Casimir inequalities for the spin-½ Heisenberg comb

Each cell n ∈ ℤ has spins aₙ and bₙ of length ½ (ħ = 1), and

H = Σₙ [aₙ·aₙ₊₁ + 2 aₙ·bₙ].

Bound the ground-state energy per cell, e, in exact rationals by adding angular momenta.

Bounds and percentage ranges are rounded outwards (lower ends down, upper ends up). The gap and percentages come from the printed bounds.

Averaged over n, let x = ⟨aₙ·aₙ₊₁⟩ and y = ⟨aₙ·bₙ⟩, so that e = x + 2y. A block here is two groups of spins, with one coupling inside each and one between them. The pairs in a group of total length A add up to [A(A + 1) − Σs(s + 1)]/2, and groups of lengths A ≥ B have a scalar product in [−B(A + 1), AB]. A block's lowest level is a linear inequality on the means, and a linear program combines these.

Single bonds give x ≥ −3/4 and y ≥ −3/4, so e ≥ −3/4 − 3/2 = −9/4 = −2.25.

Blocks of three spins:
- a₁·(b₁ + a₂) ≥ −½×(1 + 1), so x + y ≥ −1 (the last optimum had −3/2).
Then e = (x + y) + y ≥ −1 − 3/4 = −7/4 = −1.75. An optimal point is x = −1/4, y = −3/4. Such blocks of four, five or six gain nothing in x and y alone.

All two-group blocks of up to six among seven consecutive spins (ordered a₁, b₁, a₂, …), with 10 unknowns, stay at −7/4.

From above, take products of blocks in which two groups at full length are coupled to their least total spin. The projection theorem gives the moments, and a bond between blocks has their product. Periods of 1, 2, 3 and 4 cells were searched.
- Single spins, repeated every two cells: point a₁, b₂ up and b₁, a₂ down. Then x = −1/4 and y = −1/4, so e ≤ −3/4 = −0.75.
- Pairs, repeated every cell: couple a₁ with b₁ to a singlet, so that ⟨a₁·b₁⟩ = −3/4. Then x = 0 and y = −3/4, so e ≤ −3/2 = −1.5.
- Up to five spins: nothing lower was found.

Numerically, locally translation-invariant density matrices on 10 spins certify e ≥ −1.55222 (0.4 s for the best cluster tried), and a matrix-product state of bond dimension 32 certifies e ≤ −1.55215 (0.3 s). The gap between the rational bounds −7/4 and −3/2 is 0.250, about 16% of |e| ≈ 1.55215. By the numerical bounds, the rational lower bound's own error is 79 to 80% of that gap.

The matrix-product state has x = −0.109 and y = −0.722 (uncertified). Its excess over −7/4 is the sum of each inequality's slack times its multiplier:

inequality | slack | multiplier | product
x + y ≥ −1 | 0.169 | 1 | 0.169
y ≥ −3/4 | 0.028 | 1 | 0.028

These products, from the rounded means, add up to 0.197.

With coupling J on the y bonds, e = x + Jy. Other blocks then matter too:
- a₂·(a₁ + a₃) ≥ −½×(1 + 1), so x ≥ −1/2.
- a₂·(a₁ + b₂ + a₃) ≥ −½×(3/2 + 1), so 2x + y ≥ −5/4.

J | optimal x, y | e ≥
0 to 1/2 | −1/2, −1/4 | −1/2 − (1/4)J
1/2 to 4 | −1/4, −3/4 | −1/4 − (3/4)J